The fifth ⁴P° level of Ar¹⁵⁺, by projecting the repulsion

Ar¹⁵⁺ has three electrons around a clamped point nucleus of charge Z = 18. In the continuum, H = Σᵢ(pᵢ²/2 − 18/rᵢ) + Σᵢ<ⱼ 1/rᵢⱼ hartree. The sector ⁴P° has spin 3/2, L = 1 and odd parity, with multiplets at E₁ ≤ E₂ ≤ …. Enclose E₅.

Bounds and ranges are rounded outwards (lower ends down, upper ends up), with the blocks' levels rounded down. The shares kept and each step's gap come from the printed numbers.

Without repulsion the orbitals lie at −162/n², and ⁴P° begins with 1s2s2p at −243; 1s2s3p, 1s2p3s and 1s2p3d at −220.5; 1s2s4p, 1s2p4s and 1s2p4d at −212.625. So E₅ ≥ −212.625. As Z → ∞ the fifth level becomes 98.4% 1s2s4p, 1.0% 1s2p4d and 0.6% 1s2p4s. The hydrogenic Slater integrals of 1s2s4p, in units of Z, are F⁰ = 17/81, G⁰ = 16/729 for 1s2s; F⁰ = 120149/1953125, G¹ = 270144/48828125 for 1s4p; F⁰ = 1417/26244, G¹ = 520/177147 for 2s4p.

For a projector P on pair functions, Cauchy–Schwarz gives 1/r₁₂ ≥ P(P r₁₂ P)⁻¹P (Bazley). With a single function this replaces ⟨1/r₁₂⟩ by 1/⟨r₁₂⟩. At Z = 18 the three pairs of 1s2s4p ⁴P° are:
pair | number | ⟨1/r₁₂⟩ | ⟨r₁₂⟩ | share kept
1s2s ³S | 1 | F⁰ − G⁰ = 3.383 | 0.3479 | 85%
1s4p ³P° | 1 | F⁰ − G¹/3 = 1.074 | 1.282 | 73%
2s4p ³P° | 1 | F⁰ − G¹/3 = 0.9543 | 1.325 | 79%
Summed over pairs, that keeps 4.41 of a repulsion of 5.41. With 1s2p4d and 1s2p4s mixed in, the first-order repulsion is 0.29990Z = 5.40.

Let P cover all pairs from 1s–4s, 2p–4p, 3d–4d, so that an electron outside this set feels no repulsion. Lower all omitted orbitals of each l to the first of them, written for instance ≥5p (Fox). This comparison Hamiltonian splits into blocks. The inner block, with all three in the set, has 66 states, starting at −234.3053, −214.5609, −214.1514, −213.4981 and −207.9585. The others have infinitely degenerate levels. Here are the lowest few, one for each symmetry of the core, which is named by its largest component:
1s2s ³S + ≥5p: −199.4861 − 162/25 ≥ −205.9661
1s2p ³P° + ≥5s: −198.9468 − 162/25 ≥ −205.4268
1s3d ³D + ≥4f: −178.2221 − 162/16 ≥ −188.3471
1s + ≥4f, ≥5d: −162.0000 − 162/16 − 162/25 ≥ −178.6050
No such block undercuts −207.9585, so E₅ ≥ −207.9585.

Next we add hydrogenic shells or compact orbitals r^(l+j) exp(−14.4r), j = 0, 1, …, whose one-electron levels are also replaced by lower bounds. Compact (1,1) means one s and one p in all. At each step E₅ lies above the lesser of the two block columns, and below full CI in the same orbitals, all verified in interval arithmetic. Gaps are relative to 5.2633, the best CI energy's rise above −212.625, and times leave out the integrals and the other moves.
step | added | states | inner block's fifth level | lowest other block | CI | gap | seconds | other moves tried, and their gaps
1 | 1s–4s, 2p–4p, 3d–4d | 66 | −207.9585 | ³S + ≥5p at −205.9661 | −207.1193 | 16% | 0.08 | –
2 | compact (1,1) | 124 | −207.6173 | ³S + ≥5p at −205.7113 | −207.1612 | 8.7% | 0.03 | 5s, 5p: 12%
3 | 5s, 5p | 210 | −207.5424 | ³P° + ≥5d at −205.1211 | −207.2949 | 4.7% | 0.06 | compact (2,2,1): 5.2%
4 | compact (2,2,1) | 414 | −207.4407 | ³P° + ≥5d at −205.0342 | −207.3265 | 2.2% | 0.1 | 6s, 6p: 3.9%
5 | compact (3,3,2,1) | 803 | −207.4015 | ³P° + ≥5d at −205.0144 | −207.3429 | 1.1% | 0.2 | 6s, 6p: 1.6%
6 | compact (5,4,3,2) | 1532 | −207.3825 | ³P° + ≥5d at −205.0057 | −207.3521 | 0.58% | 0.2 | 6s, 6p: 0.80%
7 | compact (7,6,5,4,3) | 4464 | −207.3695 | ³P° + ≥5d at −204.9981 | −207.3596 | 0.19% | 0.6 | 6s, 6p: 0.40%
8 | 6s, 6p | 5183 | −207.3685 | ³P° + ≥5d at −204.9981 | −207.3611 | 0.14% | 0.8 | –
9 | 7s, 7p | 5988 | −207.3682 | ³P° + ≥5d at −204.9981 | −207.3615 | 0.13% | 0.8 | –
10 | 8s, 8p | 6885 | −207.3681 | ³P° + ≥5d at −204.9981 | −207.3617 | 0.12% | 1.1 | –
Thus −207.3681 ≤ E₅ ≤ −207.3617, from step 10.

These diagnostics are uncertified, and use unrounded values. The last CI state's repulsion of 5.13 comes mainly from the pair symmetries below. The fourth column is the share that the projection misses in each step's own CI state. The last is how far the fifth inner level, whichever state that then is, falls if this symmetry's repulsion is dropped.
symmetry | pairs | repulsion | missed at steps 1–10 | fall
³S | 0.99 | 3.24 | 10%, 1.6%, 1.5%, 0.60%, 0.34%, 0.21%, 0.11%, 0.10%, 0.10%, 0.10% | 3.32
³P° | 2.00 | 1.88 | 23%, 6.4%, 3.3%, 1.1%, 0.55%, 0.25%, 0.10%, 0.10%, 0.099%, 0.099% | 4.28
³D | 0.01 | 0.00825 | 20%, 20%, 19%, 7.2%, 2.8%, 1.2%, 0.25%, 0.25%, 0.25%, 0.25% | 0.259
In all 0.0053 is missed, 64% of it in ³S pairs, against a last gap of 0.0064. Traces aside, the CI state (in brackets, the inner block's) has 1.991 (1.990) s, 1.000 (1.000) p and 0.009 (0.010) d electrons, and in unscreened orbitals it includes 93.0% (92.9%) 1s2s4p, 3.4% (3.4%) 1s2s5p, 1.2% (1.1%) 1s2s3p and 0.86% (0.92%) 1s2p4d.

The ⁴P° continuum starts at the lowest ³S level of Ar¹⁶⁺, which a separate calculation puts in [−199.1651, −199.1649]. So E₅ is bound by 8.1966 to 8.2032 hartree (223.04 to 223.23 eV). Step 10's other eigenvalues put E₁ in [−233.4205, −233.4071], E₂ in [−213.9001, −213.8928], E₃ in [−213.4544, −213.4449] and E₄ in [−212.7851, −212.7662]. With the inner block's next level in place of its fifth, the lower bound on E₆ first clears −207.3617 at step 2, with −207.1135, and reaches −206.8058 at step 10, which proves E₆ − E₅ ≥ 0.5559.

Beyond first order, Δ = E₅ + (21/32)Z² − 0.29990Z lies in [−0.1413, −0.1349]. Projection and CI at other charges give:
Si¹¹⁺, Z = 14 (1s–8s, 2p–8p, 3d–4d + 25 compact): E₅ in [−124.5664, −124.5615], Δ in [−0.1400, −0.1351]
Fe²³⁺, Z = 26 (1s–8s, 2p–8p, 3d–4d + 25 compact): E₅ in [−435.9715, −435.9622], Δ in [−0.1439, −0.1346]